9 repelling beads joined by 12 springs

Classical beads a to i move in three dimensions. Each of the springs ab, af, bc, bh, bi, cd, cg, de, ef, eh, ei, fg has the energy r²/2, and each of the 36 pairs of beads adds 1/r, r being their distance. Springs can cross. Enclose the lowest energy E₀.

Bounds are rounded outwards (lower ones down, upper ones up), the best c down, and energies in other dimensions up. Unless stated otherwise, gaps come from the printed bounds.

For any w > 0, 1/r ≥ m(w) − wr²/2 with m = (3/2)w^(1/3), and equality at w = 1/r³. Giving each pair a weight w leaves Σ m(w) plus a quadratic form in the positions, with the matrix Ω = L − L(w), where L is the springs' graph Laplacian and L(w) that of the weights. So Ω ⪰ 0 proves E₀ ≥ Σ m(w).

Equal weights. The degrees are 2, 4, 3, 2, 4, 3, 2, 2, 2, and det(λ − L) = λ(λ − 2)²(λ³ − 9λ² + 23λ − 17)(λ³ − 11λ² + 35λ − 27). Its lowest nonzero root, 1.1338, must cover the eigenvalue 9w of L(w), so w = 0.1259 (rounded down) and E₀ ≥ 27.06.

Paths. There are 12, 21, 3 pairs at graph distances D = 1, 2, 3. Try w = c/D³. By Cauchy–Schwarz a pair's r² is at most D times the sum of r² along a shortest path, so it loads each spring there by c/D², shared equally among such paths. The loads, divided by c, are
bc ef: 1 + 5/4 + (3/2)/9 = 2.4167
ab de: 1 + 4/4 + (1/2)/9 = 2.0556
cg fg: 1 + 3/4 + 1/9 = 1.8611
af bh bi cd eh ei: 1 + 3/4 + (1/2)/9 = 1.8056
Loads up to 1 keep Ω ⪰ 0, so c ≈ 0.4138. The unrounded c gives m ≈ 1.1178, 0.5589, 0.3726 and E₀ ≥ 26.26. Testing Ω directly allows c = 0.5879, for 29.52.

Free weights. E is convex in the Gram matrix of the beads, so its minimum in 8 dimensions is easy to find, and its unrounded distances give the best w, here rounded down.
pairs | D | r | w | m | r in 3D
ab de | 1 | 1.323 | 0.431 | 1.1331 | 1.31
af cd | 1 | 1.232 | 0.534 | 1.2169 | 1.24
bc ef | 1 | 1.541 | 0.273 | 0.9731 | 1.58
bh bi eh ei | 1 | 1.260 | 0.499 | 1.1898 | 1.21–1.31
cg fg | 1 | 1.258 | 0.501 | 1.1913 | 1.24
ac df | 2 | 2.137 | 0.102 | 0.7008 | 2.10
ae bd | 2 | 2.058 | 0.114 | 0.7273 | 2.11
ag dg | 2 | 2.052 | 0.115 | 0.7294 | 2.04
ah ai dh di | 2 | 2.149 | 0.1 | 0.6962 | 1.92–2.48
be | 2 | 1.380 | 0.38 | 1.0865 | 1.37
bf ce | 2 | 1.689 | 0.207 | 0.8873 | 1.66
bg eg | 2 | 2.246 | 0.0882 | 0.6677 | 2.29
cf | 2 | 1.675 | 0.212 | 0.8944 | 1.60
ch ci fh fi | 2 | 2.239 | 0.089 | 0.6697 | 2.03–2.52
hi | 2 | 1.508 | 0.291 | 0.9940 | 1.39
ad | 3 | 2.874 | 0.0421 | 0.5218 | 2.88
gh gi | 3 | 2.972 | 0.0381 | 0.5047 | 3.06
Ω has the diagonal 0.462, 1.509, 0.993, 0.462, 1.509, 0.993, 0.515, 0.295, 0.295, and exact elimination finds only the positive pivots 0.462, 0.808, 0.523, 0.187, 0.03, 0.01, 0.002, 0.002. So E₀ ≥ 31.18. Weights of 14 digits (<0.01 s) give 31.20, and with the best of 150 descents in 3D,
31.20 ≤ E₀ ≤ 31.32.

Relative to the upper bound, the gap is 14% with equal weights, 16% with paths, 5.7% with the best c and 0.38% with free weights. The relaxed optimum spans 4 dimensions (numerically), with Σx² = 7.27, 5.08, 1.41, 1.14 along its principal axes. The trial has Σx² = 7.88, 5.56, 1.77. Of the gap, from unrounded values, 2.7% is the quadratic form Ω, and the tangents lose 97.3%, led by the rows of ah (45.2%), ch (31.1%) and bh (8.3%). The best energies found in 1D (42.30) and in 2D (32.00) obey the same bound.